The lowest energy per electron in the attractive Hubbard model on a chain with triangles, hexagons and five sites per cell

Spin-½ electrons move on an infinite one-dimensional lattice with sites A, B, C, D and E in each cell. Each cell's bonds, with the far end's cell offset in brackets, are of four types:
  α: A–C, A–D, B–C, B–D
  β: C–D
  γ: C–E, D–E
  δ: A–B(1), B–A(1)
Coordination numbers are 4 for A, B, C and D, and 2 for E.

  H = −Σ_bonds t T_ij + Σ_sites U d_i,

with T_ij = Σ_σ (c†_iσ c_jσ + h.c.), n_i = n_i↑ + n_i↓ and d_i = n_i↑ n_i↓. Here t = 1 and U = −4. What is the least x = x_c for which H + xN ≥ 0 at every electron number N? Then −x_c is the infimum of the energy per electron.

Bounds are rounded outwards (lower ones down, upper ones up), and Lanczos's values of Δ up. Percentages come from the printed bounds.

A lower bound on x_c. A pair of energy Δ shows that x_c ≥ −Δ/2. At wave number k the one-electron levels solve ε⁵ − (9 + 2 cos 2k)ε³ + (6 + 8 cos k)ε² + (6 − 8 cos k + 6 cos 2k)ε − 4 − 4 cos 2k = 0. Apply 2 c†_A↑ c†_A↓ + 2 c†_B↑ c†_B↓ + 2 c†_C↑ c†_C↓ + 2 c†_D↑ c†_D↓ + c†_E↑ c†_E↓, summed over the cells R with phase exp(ikR) at k = 0, to the empty lattice. Lanczos's recursion from this state has the diagonal elements −4, −129/65, ≈0.56232, ≈−1.2161, ≈−0.43434 and squared couplings 260/17, ≈12.475, ≈14.072, ≈12.377. Numbers marked ≈ are rounded from exact fractions, which the later steps use. Two vectors give Δ = −389/130 − √(17161/16900 + 260/17) ≤ −7.0308, and further ones −7.6688, −7.8869 and −7.9798.
A larger basis has every configuration, up to translation, that H reaches in a few steps from a pair within one site. With 137 of them, the lowest Δ is about −8.011 at k = 0, −7.969 at π/6, −7.860 at π/3, −7.726 at π/2, −7.612 at 2π/3, −7.541 at 5π/6 and −7.519 at π. At k = 0 the proved bounds are:
steps | configurations | x_c is at least
1 | 23 | 3.6069
2 | 49 | 3.8539
3 | 89 | 3.9624
4 | 137 | 4.0052
6 | 237 | 4.0204
9 | 387 | 4.0216
Going on to 537 configurations adds nothing at this precision.
One electron at k = 0 has energy at most −3.7784, so x_c ≥ 3.7784, which is no better.

An upper bound. Spread the terms of one cell of H + xN over equivalent places in a cluster operator h, or in several (I, II, …). The whole is then a positive sum of symmetric copies of these, so if the empty state is lowest in each, it is an exact ground state. The table has the least x for which this was proved, with each type of term's total shared equally and with the shares optimized. In equal sharing, each of several clusters counts once for every symmetric copy that it has per cell. The equivalent sites are A ~ B and C ~ D. Sites are named by position, so B1 is site B of cell 1.
row | sites | bonds | equal weights | optimized | excess over 4.0216 | seconds
(a) | C0 D0; C0 E0; A0 C0; A0 B1 | 1β; 1γ; 1α; 1δ | 5.124 | 4.868 | 21% | 0.1
(b) | C0 D0 E0; A0 C0 B1 | 1β 2γ; 1α 1δ | 7.416 | 4.615 | 15% | 0.1
(c) | A0 C0 D0 E0; A0 C0 D0 B1 | 2α 1β 2γ; 2α 1β 1δ | 4.794 | 4.453 | 11% | 0.2
(d) | A0 C0 D0 E0 B1 | 2α 1β 2γ 1δ | 4.798 | 4.427 | 10% | <0.1
(e) | A0 B0 C0 D0 E0 A1 | 4α 1β 2γ 1δ | 4.702 | 4.331 | 7.7% | 0.2
(f) | A0 B0 C0 D0 E0 A1 B1 | 4α 1β 2γ 2δ | 4.627 | 4.280 | 6.4% | 0.8
(g) | A0 A1 B1 C1 D1 E1 A2 | 4α 1β 2γ 2δ | 4.790 | 4.255 | 5.8% | 0.8
(h) | A0 B0 C0 D0 E0 A1 B1 C1 | 6α 1β 2γ 2δ | 4.612 | 4.249 | 5.7% | 3
(i) | A0 B0 A1 B1 C1 D1 E1 A2 | 4α 1β 2γ 3δ | 4.930 | 4.216 | 4.8% | 4

Row (a), with sites numbered from 1 as listed, has bonds β 12 in I, γ 12 in II, α 12 in III and δ 12 in IV. At x = 4.87, take
  h on I = −T_12 − 1.792(d_1 + d_2)/2 + 2.498(n_1 + n_2)/2.
  h on II = −2 T_12 + 0.219 d_1 − 4 d_2 + 0.823 n_1 + 4.87 n_2.
  h on III = −4 T_12 − 2.579 d_1 − 6.427 d_2 + 4.159 n_1 + 6.419 n_2.
  h on IV = −2 T_12 − 5.421(d_1 + d_2)/2 + 5.581(n_1 + n_2)/2.
With 1, 2, … electrons the lowest levels are all positive: about 0.25, 0.0004, 1.85, 3.20 on I; 0.001, 0.003, 4.65, 7.61 on II; 1.13, 0.004, 7.29, 12.15 on III; 0.79, 0.002, 3.66, 5.74 on IV. So x_c ≤ 4.87. The table's 4.868 has a separate certificate, not shown, with less rounded coefficients.

Row (b) has bonds β 12, γ 13 23 in I and α 12, δ 13 in II. At x = 4.62, take
  h on I = −T_12 − 2(T_13 + T_23)/2 − 1.538(d_1 + d_2)/2 − 4 d_3 + 3.306(n_1 + n_2)/2 + 4.62 n_3.
  h on II = −4 T_12 − 2 T_13 − 9.416 d_1 + 1.416 d_3 − 6.462 d_2 + 8.55 n_1 + 0.69 n_3 + 5.934 n_2.
The levels are all positive: about 0.20, 0.004, 2.33, 4.25, 8.43, 10.31 on I; 0.006, 0.01, 1.44, 3.41, 11.60, 15.89 on II. So x_c ≤ 4.62. The table's 4.615 has a separate certificate.

Row (d) has bonds α 12 13, β 23, γ 24 34, δ 15. At x = 4.43, take
  h = −4(T_12 + T_13)/2 − T_23 − 2(T_24 + T_34)/2 − 2 T_15 − 7.357 d_1 − 0.643 d_5 − 8(d_2 + d_3)/2 − 4 d_4 + 7.161 n_1 + 1.699 n_5 + 8.86(n_2 + n_3)/2 + 4.43 n_4.
The levels are all positive: about 0.50, 0.006, 1.61, 2.62, 6.30, 8.07, 12.22, 14.08, 20.68, 24.30. So x_c ≤ 4.43. The table's 4.427 has a separate certificate.

Row (e) has bonds α 13 14 23 24, β 34, γ 35 45, δ 26. At x = 4.34, take
  h = −0.633(T_13 + T_14)/2 − 3.367(T_23 + T_24)/2 − T_34 − 2(T_35 + T_45)/2 − 2 T_26 + 0.409 d_1 − 6.849 d_2 − 1.56 d_6 − 8(d_3 + d_4)/2 − 4 d_5 + 0.131 n_1 + 6.459 n_2 + 2.09 n_6 + 8.68(n_3 + n_4)/2 + 4.34 n_5.
The levels are all positive: about 0.007, 0.02, 0.24, 0.74, 2.39, 3.29, 6.90, 8.60, 12.68, 14.43, 20.31, 23.40. So x_c ≤ 4.34. The table's 4.331 has a separate certificate.

Row (i) is best, and equal weights reach only 4.612. Result: 4.0216 ≤ x_c ≤ 4.216. So no larger complex can lie more than 0.1944 per electron below the best of the trial states. The upper bound comes from row (i), by a separate certificate that is not shown.